An expectation value from energy bounds for a quartic potential on the line

(a) A particle on the line has H = −d²/dx² + V with V = 9x⁴ − |x|³/2 − |x| (ħ²/2m = 1). E₀ is its lowest energy among odd states. Enclose ⟨|x|⟩₀, the average in the eigenstate of energy E₀.
(b) As in (a), with V = 9x⁴ − 2|x|³ − |x|.
(c) As in (a), with V = 9x⁴ − 9|x|³ − |x|.

Bounds are rounded outwards (lower ones down, upper ones up). Gaps and percentages come from the rounded numbers as printed.

(a) Writing ψ = xf(|x|) makes f a radial function in 3 dimensions, with ∇²f = f″ + 2f′/x and weight x². Below, x stands for |x|.

If H + λO ≥ e, then E₀ + λ⟨O⟩₀ ≥ e. With an upper bound on E₀, each sign of λ bounds ⟨O⟩₀ from one side. Here O = x. The state f = e^(−a²x²/2) has ⟨xⁿ⁺²⟩/⟨xⁿ⟩ = (n + 3)/(2a²) and ⟨x⟩ = 2/(√π·a), and kinetic energy 3a²/2. So ⟨H⟩ = 3a²/2 + 135/(4a⁴) − 2/(√π·a³) − 2/(√π·a), which has a minimum near a = 1.85, and a = 9/5 gives E₀ ≤ 243/50 + 3125/972 − 250/(729√π) − 10/(9√π) < 7.26. That decimal is used below.

For real W(x), integrating ‖f′ + Wf‖² by parts gives H = A†A + U, with A = d/dx + W and U = V + div W − W², where div W = W′ + 2W/x (it is enough to treat f that vanish near x = 0). As A†A ≥ 0, H ≥ inf U, and a number lies under U if the difference can be written with no negative term.

With λ = 11, V becomes 9x⁴ − x³/2 + 10x. For W = 23x²/20 + 57x/20 + 3/10,
  div W = 23x/5 + 171/20 + 3/(5x) and W² = 529x⁴/400 + 1311x³/200 + 141x²/16 + 171x/100 + 9/100
  U = 3071x⁴/400 − 1411x³/200 − 141x²/16 + 1289x/100 + 423/50 + 3/(5x)
  x(U − 107/8) = 3071x⁵/400 − 1411x⁴/200 − 141x³/16 + 1289x²/100 − 983x/200 + 3/5 = (x − 4/5)²[(x − 3/10)²(3071x/400 + 17671/2000) + (x − 3/8)² + x/1600 + 21/12500] + 1521x²/50000 + 1901x/125000 ≥ 0
so H + 11O ≥ 107/8 = 13.375. Hence ⟨O⟩₀ ≥ (107/8 − 7.26)/11 = 1223/2200 > 0.555.

With λ = −11, V becomes 9x⁴ − x³/2 − 12x. For W = 23x²/8,
  div W = 23x/2 and W² = 529x⁴/64
  U = 47x⁴/64 − x³/2 − x/2
  U + 89/250 = 47x⁴/64 − x³/2 − x/2 + 89/250 = (x − 4/5)²(47x²/64 + 27x/40 + 1/200) + (121/200)(x − 42/55)² ≥ 0
so H − 11O ≥ −89/250 = −0.356. Hence ⟨O⟩₀ ≤ (−89/250 − 7.26)/(−11) = 952/1375 < 0.693.

So 0.555 ≤ ⟨|x|⟩₀ ≤ 0.693, a gap of 56% of the observable's standard deviation (0.245). Numerically (uncertified) ⟨|x|⟩₀ ≈ 0.6250. On the same scale the lower bound misses it by 29%, and the upper by 28%.

(b) The state f = e^(−a²x²/2) has ⟨xⁿ⁺²⟩/⟨xⁿ⟩ = (n + 3)/(2a²) and ⟨x⟩ = 2/(√π·a), and kinetic energy 3a²/2. So ⟨H⟩ = 3a²/2 + 135/(4a⁴) − 8/(√π·a³) − 2/(√π·a), which has a minimum near a = 1.81, and a = 7/4 gives E₀ ≤ 147/32 + 8640/2401 − 512/(343√π) − 8/(7√π) < 6.71. That decimal is used below.

With λ = 10, V becomes 9x⁴ − 2x³ + 9x. For W = 7x²/6 + 31x/12 + 7/24,
  div W = 14x/3 + 31/4 + 7/(12x) and W² = 49x⁴/36 + 217x³/36 + 353x²/48 + 217x/144 + 49/576
  U = 275x⁴/36 − 289x³/36 − 353x²/48 + 1751x/144 + 4415/576 + 7/(12x)
  x(U − 149/12) = 275x⁵/36 − 289x⁴/36 − 353x³/48 + 1751x²/144 − 2737x/576 + 7/12 = (x − 3/10)²[(x − 5/6)²(275x/36 + 1979/216) + (1/8)(x − 103/180)² + 197/155520] + 61x/72000 + 829/120000 ≥ 0
so H + 10O ≥ 149/12 > 12.416. Hence ⟨O⟩₀ ≥ (149/12 − 6.71)/10 = 214/375 > 0.570.

With λ = −10, V becomes 9x⁴ − 2x³ − 11x. For W = 17x²/6 − x/8,
  div W = 34x/3 − 3/8 and W² = 289x⁴/36 − 17x³/24 + x²/64
  U = 35x⁴/36 − 31x³/24 − x²/64 + x/3 − 3/8
  U + 49/125 = (x − 9/10)²(35x²/36 + 334x/729 + 17/810) + x³/5832 + x²/1728 ≥ 0
so H − 10O ≥ −49/125 = −0.392. Hence ⟨O⟩₀ ≤ (−49/125 − 6.71)/(−10) = 3551/5000 < 0.711.

So 0.570 ≤ ⟨|x|⟩₀ ≤ 0.711, a gap of 56% of the observable's standard deviation (0.251). Numerically (uncertified) ⟨|x|⟩₀ ≈ 0.6433. On the same scale the lower bound misses it by 29%, and the upper by 27%.

(c) The state f = e^(−a²x²/2) has ⟨xⁿ⁺²⟩/⟨xⁿ⟩ = (n + 3)/(2a²) and ⟨x⟩ = 2/(√π·a), and kinetic energy 3a²/2. So ⟨H⟩ = 3a²/2 + 135/(4a⁴) − 36/(√π·a³) − 2/(√π·a), which has a minimum near a = 1.53, and a = 3/2 gives E₀ ≤ 27/8 + 20/3 − 32/(3√π) − 4/(3√π) = 241/24 − 12/√π < 3.28. That decimal is used below.

With λ = 13, V becomes 9x⁴ − 9x³ + 12x. For W = 27x/10 + 1/5,
  div W = 81/10 + 2/(5x) and W² = 729x²/100 + 27x/25 + 1/25
  U = 9x⁴ − 9x³ − 729x²/100 + 273x/25 + 403/50 + 2/(5x)
  x(U − 6991/600) = 9x⁵ − 9x⁴ − 729x³/100 + 273x²/25 − 431x/120 + 2/5 = (x − 5/6)²[9x(x − 1/4)² + (21/2)(x − 1/5)² + 39x/400] + (13/30)(x − 1/2)² ≥ 0
so H + 13O ≥ 6991/600 > 11.651. Hence ⟨O⟩₀ ≥ (6991/600 − 3.28)/13 = 5023/7800 > 0.643.

With λ = −6, V becomes 9x⁴ − 9x³ − 7x. For W = 3x² − 69x/40 + 3/10,
  div W = 12x − 207/40 + 3/(5x) and W² = 9x⁴ − 207x³/20 + 7641x²/1600 − 207x/200 + 9/100
  U = 27x³/20 − 7641x²/1600 + 1207x/200 − 1053/200 + 3/(5x)
  x(U + 52/25) = 27x⁴/20 − 7641x³/1600 + 1207x²/200 − 637x/200 + 3/5 = (27/20)(x² − 283x/160 + 13/20)² + (28957/512000)(x − 20696/28957)² + 532/723925 ≥ 0
so H − 6O ≥ −52/25 = −2.08. Hence ⟨O⟩₀ ≤ (−52/25 − 3.28)/(−6) = 67/75 < 0.894.

So 0.643 ≤ ⟨|x|⟩₀ ≤ 0.894, a gap of 86% of the observable's standard deviation (0.291). Numerically (uncertified) ⟨|x|⟩₀ ≈ 0.7873. On the same scale the lower bound misses it by 50%, and the upper by 37%.